Proving the ground-state spin of a seven-site cluster with 12 bonds as the repulsion varies

The seven sites have one orbital each, and the 12 bonds are 1–2–3–4–5, 1–3, 1–5, 1–6, 2–4, 2–5, 2–6, 2–7 and 4–6. The Hamiltonian is H = −t Σ hᵢⱼ + U Σ nᵢ↑nᵢ↓, where hᵢⱼ = Σσ (c†ᵢσ cⱼσ + h.c.) hops along a bond. Here t = 1, so energies are in units of t.

E(S) is the finite model's lowest energy with five electrons and total spin S. Which spin is lowest at each point of 0.25 ≤ U ≤ 24?

Lower bounds are rounded down, intervals where the spin is proved are rounded inwards, and those that contain a crossing outwards. Percentages come from the printed intervals.

The one-electron levels are −3.837, −0.367, 0 (three times), 1.708 and 2.496, so five free electrons leave an open shell, with one in the three orbitals at 0. Values on a grid prove nothing in between, but each E is a minimum of functions linear in U, and so is concave. It therefore lies above the chord through any two lower bounds, between their points, and below the straight line ⟨H(U)⟩ of any one trial state, whose slope is that state's number of doubly occupied sites. The lower bounds below come from verified Cholesky factorizations (the numbers of multiplets are 490 for S = 1/2 and 224 for S = 3/2; 0.7 s in all), and the lines from the lowest state at each point, rounded upwards.

U | E(1/2) ≥ | line above E(1/2) | E(3/2) ≥ | line above E(3/2) | other spins ≥
0.25 | −8.1497 | −8.4003 + 1.0027U | −7.9212 | −8.038 + 0.4673U | −4.2036
2 | −7.1628 | −7.8744 + 0.3559U | −7.2088 | −7.9092 + 0.3503U | −4.2036
4 | −6.5731 | −7.5426 + 0.2424U | −6.6181 | −7.6032 + 0.2464U | −4.2036
6 | −6.1661 | −7.1858 + 0.17U | −6.2019 | −7.2496 + 0.1747U | −4.2036
8 | −5.8763 | −6.8617 + 0.1232U | −5.9036 | −6.9188 + 0.127U | −4.2036
12 | −5.5009 | −6.354 + 0.0711U | −5.5172 | −6.3935 + 0.0731U | −4.2036
14 | −5.3852 | −6.0851 + 0.0501U | −5.3874 | −6.1938 + 0.0577U | −4.2036
16 | −5.2961 | −5.9313 + 0.0398U | −5.2840 | −6.0267 + 0.0465U | −4.2036
20 | −5.1655 | −5.7017 + 0.0269U | −5.1411 | −5.6784 + 0.0269U | −4.2036
24 | −5.0746 | −5.5376 + 0.0193U | −5.0502 | −5.5116 + 0.0193U | −4.2036

The lines above E(1/2) from U = 20 and 24 meet at U ≈ 21.592, at a height of −5.1209. The nearest rival chord, under E(3/2), is at −5.1049 there and clears both ends too, so S = 1/2 on that whole interval. Between U = 16 and 14, the chord under E(3/2) minus the line −5.9313 + 0.0398U above E(1/2) goes from 0.0105 to −0.0133, which gives S = 1/2 from 16 down to 15.12. Between U = 4 and 2, the chord under E(1/2) minus the line −7.6032 + 0.2464U above E(3/2) goes from 0.0445 to −0.0524, which gives S = 3/2 from 4 down to 3.09. The points were chosen one at a time, each near the middle of a long stretch that was still open. Using every interval's chords and the lines from its two ends, they decide this much:

point added | proved | share of the range left open
0.25 and 24 | S = 1/2 on (0.25, 0.5) and (23.77, 24) | 98%
12 | S = 1/2 on (0.25, 0.53) and (22.77, 24); S = 3/2 on (11.9, 12.4) | 92%
8 | S = 1/2 on (0.25, 0.55) and (22.77, 24); S = 3/2 on (7.85, 8.79) and (11.26, 12.4) | 85%
16 | S = 1/2 on (0.25, 0.55), (15.44, 16.99) and (21.57, 24); S = 3/2 on (7.85, 8.79) and (11.26, 12.7) | 72%
4 | S = 1/2 on (0.25, 0.59), (15.44, 16.99) and (21.57, 24); S = 3/2 on (3.75, 4.61), (7.44, 8.79) and (11.26, 12.7) | 66%
20 | S = 1/2 on (0.25, 0.59) and (15.44, 24); S = 3/2 on (3.75, 4.61), (7.44, 8.79) and (11.26, 12.7) | 47%
2 | S = 1/2 on (0.25, 0.63) and (15.44, 24); S = 3/2 on (1.79, 2.82), (3.09, 4.61), (7.44, 8.79) and (11.26, 12.7) | 40%
6 | S = 1/2 on (0.25, 0.63) and (15.44, 24); S = 3/2 on (1.79, 2.82), (3.09, 8.79) and (11.26, 12.7) | 28%
14 | S = 1/2 on (0.25, 0.63) and (15.12, 24); S = 3/2 on (1.79, 2.82), (3.09, 8.79) and (11.26, 14.06) | 21%

The doublet and the quartet cross somewhere in 0.63 ≤ U ≤ 1.79. At U = 2 their lines' slopes are 0.3559 and 0.3503, so raising U favours the quartet. The quartet and the doublet cross somewhere in 14.06 ≤ U ≤ 15.12. At U = 14 their lines' slopes are 0.0577 and 0.0501, so raising U favours the doublet.